Ranking 4 shapes of H₆⁵⁺

Shape I: Sites 1–6 are fixed at (0,1,0), (1,0,1), (2,1,0), (2,1,2), (2,3,0) and (3,2,1), in units of 3.5/√3.
Shape II: Sites 1–6 are fixed at (0,1,1), (0,3,1), (1,0,0), (1,2,2), (2,1,1) and (3,2,2), in units of 3.5/√3.
Shape III: Sites 1–6 are fixed at (0,2,1), (1,1,0), (1,1,2), (2,0,1), (2,2,1) and (2,2,3), in units of 3.5/√3.
Shape IV: Sites 1–6 are fixed at (0,1,1), (1,0,0), (1,0,2), (2,1,1), (3,0,2) and (3,2,2), in units of 3.5/√3.
Each site holds a proton. An electron in ℝ³ has H = −½Δ − Σ Zᵢ/rᵢ in atomic units, Zᵢ being the 6 charges and rᵢ its distances to them. How do I, II, III and IV rank by the ground energy E, and by E + U with the nuclear repulsion U?

Bounds are rounded outwards (lower ones down, upper ones up). Differences and the percentage come from the printed bounds.

First, each one's point group, its repulsion, and the upper bound from an atomic orbital exp(−Zᵢrᵢ) on the best site:
I (Cs): U = 6/3.5 + 3/√(49/3) + 4/√(98/3) + 2/√(134.75/3) is in [3.45486, 3.45487]. Site 3 feels the potential 2/3.5 + 3/4.04 ≈ 1.31, and gives E ≤ −1.81.
II (C₁): U = 6/3.5 + 3/√(49/3) + 2/√(98/3) + 3/√(134.75/3) + 1/7 is in [3.39700, 3.39701]. Site 4 feels the potential 3/3.5 + 1/4.04 + 1/5.72 ≈ 1.28, and gives E ≤ −1.77.
III (Cs): U = 7/3.5 + 4/√(49/3) + 3/√(98/3) + 1/√(134.75/3) is in [3.66384, 3.66385]. Site 3 feels the potential 4/3.5 + 1/4.04 ≈ 1.39, and gives E ≤ −1.88.
IV (C₁): U = 6/3.5 + 4/√(49/3) + 2/√(98/3) + 2/√(134.75/3) + 1/7 is in [3.49523, 3.49524]. Site 4 feels the potential 4/3.5 + 1/4.04 ≈ 1.39, and gives E ≤ −1.88.

By Lieb's monotonicity theorem, E can't fall if none of the 15 distances shrinks.
E(III) ≤ E(I): sending III's sites 1–6 to I's 1, 2, 6, 4, 3, 5 stretches R₁₃ from 3.5 to 6.70 and R₂₃ from 4.04 to 5.72.

Write E = −k²/2. Relative to −½Δ + k²/2, each k/rᵢ has the eigenvalue 1/n on the nth shell of Sturmians (hydrogen orbitals with exponent k) about its site. Raising these to 1/(N+1) past shell N can only strengthen the attraction, and dropping them only weaken it, so finite matrices enclose E (Birman–Schwinger). The table has these enclosures, and how many of the 6 pairs they order.
N | I | II | III | IV | by E | by E+U | time
2 | [−3.56, −0.98] | [−3.56, −0.97] | [−3.57, −1.05] | [−3.56, −1.01] | 0 | 0 | 0.2 s
4 | [−2.14, −1.57] | [−2.14, −1.55] | [−2.19, −1.72] | [−2.16, −1.61] | 0 | 0 | 0.2 s
6 | [−1.96, −1.84] | [−1.95, −1.82] | [−2.049, −1.975] | [−1.995, −1.902] | 2 | 2 | 0.5 s
8 | [−1.925, −1.887] | [−1.920, −1.879] | [−2.029, −2.000] | [−1.972, −1.939] | 5 | 5 | 2.8 s

N = 8 leaves open I/II in E, and I/IV in E + U. The ground state is invariant under its point group, and the same shells give a floor ρ under the second invariant level. So an invariant Gaussian trial function with variance σ² has Temple's E ≥ ⟨H⟩ − σ²/(ρ − ⟨H⟩).
I: 390 functions (19 s) give E ≤ ⟨H⟩ ≤ −1.909407 and σ² ≤ 4.58×10⁻⁵; with ρ = −1.72, E(I) ≥ −1.909407 − 4.58×10⁻⁵/0.189407 ≥ −1.90965.
II: 678 functions (27 s) give E ≤ ⟨H⟩ ≤ −1.903853 and σ² ≤ 5.69×10⁻⁵; with ρ = −1.75, E(II) ≥ −1.903853 − 5.69×10⁻⁵/0.153853 ≥ −1.90423.
IV: 678 functions (29 s) give E ≤ ⟨H⟩ ≤ −1.958537 and σ² ≤ 2.34×10⁻⁵; with ρ = −1.77, E(IV) ≥ −1.958537 − 2.34×10⁻⁵/0.188537 ≥ −1.95867.

With the best bounds above, the differences in E are IV − III in [0.041, 0.071], I − IV in [0.04888, 0.04927] and II − I in [0.00517, 0.00580]. So III < IV < I < II. The widest enclosure is 30% of the least difference between III and II, 0.09577. The differences in E + U are IV − II in [0.04340, 0.04394], I − IV in [0.00850, 0.00891] and III − I in [0.089, 0.119]. So II < IV < I < III. IV beats I although its nuclei repel more.